Error bounds on the dipole moment μ_z of H₂NBe

H₂NBe is planar (yz), with N–Be in that order along the twofold axis z. It has N–H = 1.02 Å, N–Be = 1.51 Å and ∠HNBe = 125°. Ĥ is the Coulomb Hamiltonian of 9 electrons (4 more are frozen) in 9 orbitals: 3a₁² 1b₂² 4a₁² 1b₁² 5a₁¹ of Hartree–Fock (ROHF) in cc-pVDZ, and the lowest 4 of the 5 virtual combinations closest to the ANO-RCC-MB space. Its rounded integrals define a finite-basis problem, not the continuum one. Energies are in mEh, with totals counted from E(ROHF) = −70.246 Eh. The spin-averaged Fock levels are 3a₁ −1096 (63% on N), 1b₂ −624 (60% on N), 4a₁ −567 (71% on N), 1b₁ −390 (87% on N), 5a₁ −103 (99% on Be), 2b₂ 151 (96% on Be), 2b₁ 208 (87% on Be), 6a₁ 428 (42% on Be) and 3b₂ 663 (58% on H). Percentages are uncertified weights of orbitals on sets of like atoms and, below, of vectors in excitations i → a of the ROHF determinant (only the largest are listed).

ψ is the lowest of 2256 ²A₁ states (in C₂v), and A is the dipole moment μ_z, Σqz over all charges q, about the centre of nuclear charge (in D). Operators are projected on these states. Enclose ⟨A⟩ in ψ from the means E, a and standard deviations σ, Δ of Ĥ, A in trial states φ: Ritz vectors in the Hartree–Fock determinant's Krylov spaces. A sharp floor under the second level may be used. Bounds are rounded outwards. Widths are taken from the printed bounds; other table entries, intermediate steps and diagnostics use unrounded values.

As an exception, ratios quoted in the text come from the printed numbers. Bounds on sin θ are rounded up, and the worst-case cos θ down.

The one-electron matrix of A has the rounded eigenvalues −9.53, −5.77, −5.56, −1.51, 1.31, 1.6, 1.84, 4.4, 4.95, and the frozen electrons add −7.31. Filling the unrounded ones from either end with 5 up spins and 4 down spins gives A₋ = −50.8 ≤ A ≤ A₊ = 19.6. Shell by shell, ROHF gives −7.307 (frozen electrons) + 2×2.351 (3a₁) + 2×2.877 (1b₂) + 2×1.113 (4a₁) + 2×1.205 (1b₁) − 9.053 (5a₁) ≈ −1.27. The determinant's Δ² = 2×2.08² (1b₁ → 2b₁) + 2×1.62² (4a₁ → 6a₁) + 2×1.49² (1b₂ → 3b₂) + 2.10² (5a₁ → 6a₁) + 2×1.25² (1b₂ → 2b₂) + 0.813² (4a₁ → 5a₁) + … ≈ 5.15², and its σ² = 273² is 24% 3a₁ 1b₂ → 6a₁ 3b₂, 23% 1b₂² → 3b₂² and 11% 3a₁ 1b₁ → 2b₁ 6a₁. The second ²A₁ level (81% 1b₁ → 2b₁), rounded down, is β = 228. A verified Cholesky factorization of Ĥ − β plus a rank-one term proves that only ψ lies below it (this step needs the whole matrix, and is not timed below).

Write ψ = φ cos θ + χ sin θ, with χ ⊥ φ. Any admixture of levels above β adds to the spread of φ's energy, so (Temple, Eckart) tan θ ≤ σ/(β − E), which for Krylov 2 is 91.36/(228 + 38.2): at worst, sin θ = 0.325 and cos θ = 0.9457. If B ⪰ 0 has mean b in φ, Cauchy–Schwarz gives ⟨B⟩ ≥ ⟨ψ|B|φ⟩²/b ≥ (b cos θ − Δ sin θ)²/b for a positive bracket (Weinhold). Here a = −1.32 and Δ = 5.035. For B = A + 50.8 the bracket is 49.48×0.9457 − 5.035×0.325 = 45.16, so ⟨A⟩ ≥ −50.8 + 45.16²/49.48 ≈ −9.6. For B = 19.6 − A the bracket is 20.92×0.9457 − 5.035×0.325 = 18.15, so ⟨A⟩ ≤ 19.6 − 18.15²/20.92 ≈ 3.9.

The same steps for each trial state, with the milliseconds taken to find it, give:
φ | dimension | ms | E | σ | a | Δ | sin θ ≤ | lower | upper
ROHF | 1 | <0.1 | 0.0 | 273 | −1.27 | 5.15 | 0.768 | −35.3 | 15.4
Krylov 2 | 2 | 8 | −38.2 | 91.4 | −1.32 | 5.04 | 0.325 | −9.6 | 3.9
Krylov 4 | 4 | 12 | −43.6 | 41.4 | −1.49 | 4.97 | 0.151 | −4.1 | 0.5
Krylov 6 | 6 | 15 | −44.7 | 28.4 | −1.66 | 5.00 | 0.104 | −3.3 | −0.4
Krylov 8 | 8 | 19 | −45.1 | 16.8 | −1.76 | 5.07 | 0.0615 | −2.6 | −1.0
Krylov 12 | 12 | 26 | −45.2 | 3.25 | −1.80 | 5.11 | 0.0119 | −1.94 | −1.67
Krylov 16 | 16 | 33 | −45.2 | 0.998 | −1.799 | 5.11 | 0.00366 | −1.838 | −1.761
Krylov 24 | 24 | 47 | −45.2 | 0.0484 | −1.7985 | 5.11 | 0.000178 | −1.8004 | −1.7967

The ROHF value, −1.26832, is first excluded by Krylov 12, and Krylov 24 proves that correlation in this space lowers ⟨A⟩ by 0.5283 to 0.5321 D. ⟨A⟩ is negative, as Krylov 6 is the first to prove. The width at Krylov 24 is 0.70% of 0.531, the distance from ROHF's −1.268 to the uncertified true −1.799.

Diagonalization (uncertified) gives E₀ = −45.20 and ⟨A⟩ = −1.79859, and locates the slack. For some of the trial states, the table compares the bound on sin θ that an exact E₀ would allow with the true value, and then shows what the error χ is made of and how much it changes ⟨A⟩:
φ | E − E₀ | Eckart's √((E − E₀)/(β − E₀)) | true sin θ | χ | unsigned cosine of χ and (A − a)φ | linear term, sin 2θ ⟨χ, Aφ⟩ | ⟨A⟩ − a
Krylov 2 | 7.0 | 0.16 | 0.11 | 54% singles | 0.39 | −0.44 | −0.48
Krylov 4 | 1.6 | 0.078 | 0.065 | 83% singles | 0.44 | −0.29 | −0.30
Krylov 6 | 0.54 | 0.045 | 0.035 | 91% singles | 0.38 | −0.14 | −0.14
Krylov 8 | 0.15 | 0.024 | 0.016 | 79% singles | 0.24 | −0.039 | −0.041
Krylov 12 | 0.0072 | 0.0052 | 0.0038 | 70% singles | 0.13 | 0.0051 | 0.0050

At Krylov 4, the bound on sin θ is 2.3 times the truth: it allows for an error only 273 above E₀, while the root-mean-square excitation is 634.

With Krylov 24's sin θ ≤ 0.000178, other observables are bounded too:
observable | range | ROHF | a | Δ | lower | upper
electron repulsion, Σ1/r_ij over pairs of the 9 active electrons (in Eh) | [9.7, 20.8] | 16.1958 | 15.9731 | 1.60 | 15.9725 | 15.9738
electric field gradient at N, Σq(3x² − r²)/r⁵ over all other charges q, about that nucleus (in a.u.) | [−4.81, 5.1] | −0.7542 | −0.5547 | 1.79 | −0.5554 | −0.5541